Weighted clusters for the spin-1/2 Heisenberg model in a field on a modulated dice lattice, J = (1, 0.5), h = 2

Spins 1/2 sit on an infinite dice lattice with a periodic pattern of couplings. Its 2D cell has nine sites (A, B1, B2, C1 to C6), and C1(0,−1) is C1 shifted by (0,−1) cells. Each cell's 18 bonds form two symmetry classes:
class 1, J₁ = 1: A–C1(0,−1), A–C2, A–C3, A–C4(0,−1), A–C5, A–C6 (making six-arm stars)
class 2, J₂ = 0.5: B1–C1, B1–C2, B1–C3, B1–C4, B1–C5(1,0), B1–C6(1,0), B2–C1(−1,0), B2–C2(−1,1), B2–C3, B2–C4, B2–C5, B2–C6(0,1) (making a connected net)
H = Σ J Sᵢ·Sⱼ − h Σ Sᶻᵢ counts each bond once, with h = 2 and ħ = 1. Bound the ground-state energy per site, e.

Bounds are rounded outwards (lower ones down, upper ones up), and the levels in the term-by-term sum down. Gaps and percentages come from the printed numbers.

Let c₁, c₂ be the means of ⟨S·S⟩ over each class and m(A), m(B), m(C) those of ⟨Sᶻ⟩ over each letter's sites. Then e = (2/3)c₁ + (2/3)c₂ − (2/9)m(A) − (4/9)m(B) − (4/3)m(C). Let each bond take the field (1/3)|J| from an A site, (2/3)|J| from a B site and |J| from a C site. One bond splits by its total Sᶻ, with levels −0.25 ± √(13/36), −5/12, 11/12 in class 1; −0.125 ± √(5/72), −7/24, 13/24 in class 2. Term by term, e ≥ −(2/3) × 0.851 − (4/3) × 0.3886 > −1.0855.

Any state bounds e from above. These repeat a unit along the given cell vectors, perhaps with commuting or disjoint gates on top, so that interval arithmetic can evaluate them on the infinite lattice.
optimized unit | repeated by | e ≤
nine unentangled spins | (1,0) (0,1) | −0.7863
nine spins with 18 commuting gates exp(−iθSᶻSᶻ), one a bond, in local axes | (1,0) (0,1) | −0.8377
one 16-site and one 11-site cluster | (1,0) (1,−3) | −0.8437
one 16-site and one 11-site cluster joined by five 4-site and one 3-site gate | (1,0) (1,−3) | −0.8447

For Anderson's cluster bound, spread one cell's total couplings, 6 for c₁, 6 for c₂, −2 for m(A), −4 for m(B) and −12 for m(C), over the matching terms in a cluster, to make an operator W. Averaged over its symmetry copies, ⟨W⟩ = 9e in the ground state, so e ≥ λ/9 for its lowest eigenvalue λ. The weights can be tuned, and other terms added with weights that cancel over equivalent places, since neither changes that average. These are six of 47 clusters tried with tuned weights, each the best trade-off of bound and simplicity in its size range, except V, picked as a weaker contrast:
I, C1 with its three neighbours and one further site: C1, A(0,1), C5(0,1), B1, B2(1,0)
II, C1 with its three neighbours and three further sites: C1, A(0,1), C5(0,1), B1, B2(1,0), C3(0,1), C6(0,1)
III, A with its six neighbours and two further sites: A, C5, C1(0,−1), C3, C6, C2, C4(0,−1), B2, B1(−1,0)
IV, A with its six neighbours and four further sites: A, C5, C1(0,−1), C3, C6, C2, C4(0,−1), B2, B1(−1,0), B1(0,−1), B2(1,−1)
V, a class-2 square with six of its ten neighbours and two further sites: B1, C3, B2, C4, A, A(0,1), C3(0,1), C4(0,−1), C1, C2, C5, C6(0,1)
VI, A with its six neighbours and six further sites: A, C2, C3, C5, C6, C1(0,−1), C4(0,−1), B1, B2, B1(−1,0), B1(0,−1), B2(0,−1), B2(1,−1)

The table has certified lower bounds on e, with the number of free weights in brackets. The gap is from a row's best bound to the best trial state's energy, relative to that energy's magnitude, 0.8447.
cluster | sites | bonds by class | equal weights | tuned weights | added pair terms | added three-site terms | gap | seconds
I | 5 | 2+2 | −0.9259 | −0.8970 (2) | −0.8970 (4) | −0.8970 (5) | 6.2% | 0.2
II | 7 | 4+2 | −1.0133 | −0.8668 (4) | −0.8668 (12) | −0.8668 (24) | 2.6% | 0.6
III | 9 | 6+4 | −0.9126 | −0.8504 (7) | −0.8502 (31) | −0.8502 (130) | 0.65% | 1
IV | 11 | 6+8 | −0.8537 | −0.8489 (3) | −0.8483 (17) | −0.8482 (85) | 0.41% | 2
V | 12 | 8+8 | −0.8781 | −0.8654 (5) | −0.8654 (13) | −0.8653 (25) | 2.4% | 3
VI | 13 | 6+12 | −0.8473 | none free | none free | not run | 0.31% | 0.6
The 11 sites of IV beat the 12 of V by 0.0171.

Number the sites of III from 1 to 9. Each row's terms share its weight evenly.
for | terms | equal weight | mean in a ground state of that W | tuned weight
c₁ | 1–2 | 1 | −0.257 | 2.2
c₁ | 1–3 | 1 | −0.257 | 0.7
c₁ | 1–4, 1–5 | 2 | −0.369 | 1.8
c₁ | 1–6, 1–7 | 2 | −0.257 | 1.3
c₂ | 2–8, 2–9 | 3 | −0.367 | 4.4
c₂ | 4–8, 5–9 | 3 | −0.115 | 1.6
m(A) | 1 | −2 | −0.222 | −2
m(B) | 8, 9 | −4 | 0.205 | −4
m(C) | 2 | −2 | 0.142 | −8
m(C) | 3 | −2 | 0.474 | −0.3
m(C) | 4, 5 | −4 | 0.373 | −3.1
m(C) | 6, 7 | −4 | 0.474 | −0.6
Equal weights let m(C) be 0.142 on site 2 but 0.474 on the equivalent site 6. Tuning gives these two terms the weights −8.0 and −0.30, and both means become 0.449 in a mixture of the tuned W's lowest states. For total Sᶻ = 1/2, 3/2, 5/2, 7/2, 9/2, W's lowest levels are −7.0469, −7.3851, −7.6557, −7.6525, −6.0000, and no other sector goes below the least of them. With these rounded weights, interval Cholesky factorization proves W ≥ −7.6557, so e ≥ −0.8507. The table's −0.8504 comes from a separate certificate, with the weights tuned to seven decimals.

The best lower bound is the table's entry for VI with equal weights, whose certificate isn't printed. So −0.8473 ≤ e ≤ −0.8447, which is 0.0584 to 0.0610 below the unentangled state's −0.7863. Diagonalizing 9 sites with periods (1,0) (0,1) gives an uncertified −0.8502, which the lower bound rules out for the infinite lattice.
uncertified mean | optimum of cluster VI | best trial state | difference × coefficient in e
c₁ | −0.3161 | −0.3242 | −0.0054
c₂ | 0.0796 | 0.1899 | 0.0735
m(A) | −0.2597 | −0.2921 | 0.0072
m(B) | 0.3492 | 0.4582 | −0.0484
m(C) | 0.4441 | 0.4624 | −0.0244
The last column adds up to 0.0025, which differs from cluster VI's gap of 0.0026 owing to rounding.

Retuning cluster IV, without added terms, at other values of h gives these bounds, beside some of its uncertified means:
h | e ≥ | m(A) | m(B) | m(C)
0.5 | −0.5441 | −0.26 | −0.30 | 0.33
1 | −0.6110 | −0.32 | −0.39 | 0.39
1.5 | −0.7080 | −0.25 | 0.09 | 0.40
2.5 | −1.0418 | −0.27 | 0.49 | 0.47
3 | −1.2372 | −0.26 | 0.49 | 0.47
4 | −1.6667 | 0.50 | 0.50 | 0.50
Used as a trial state at another h, the original ground state has energy e + (−(1/9)m(A) − (2/9)m(B) − (2/3)m(C))(h − 2), which can't be below that row's bound. Since e ≤ −0.8447, h = 3 gives (1/9)m(A) + (2/9)m(B) + (2/3)m(C) ≤ (−1.2372 + 0.8447)/(−1) ≤ 0.393 and h = 1.5 gives (1/9)m(A) + (2/9)m(B) + (2/3)m(C) ≥ (−0.7080 + 0.8447)/0.5 ≥ 0.273.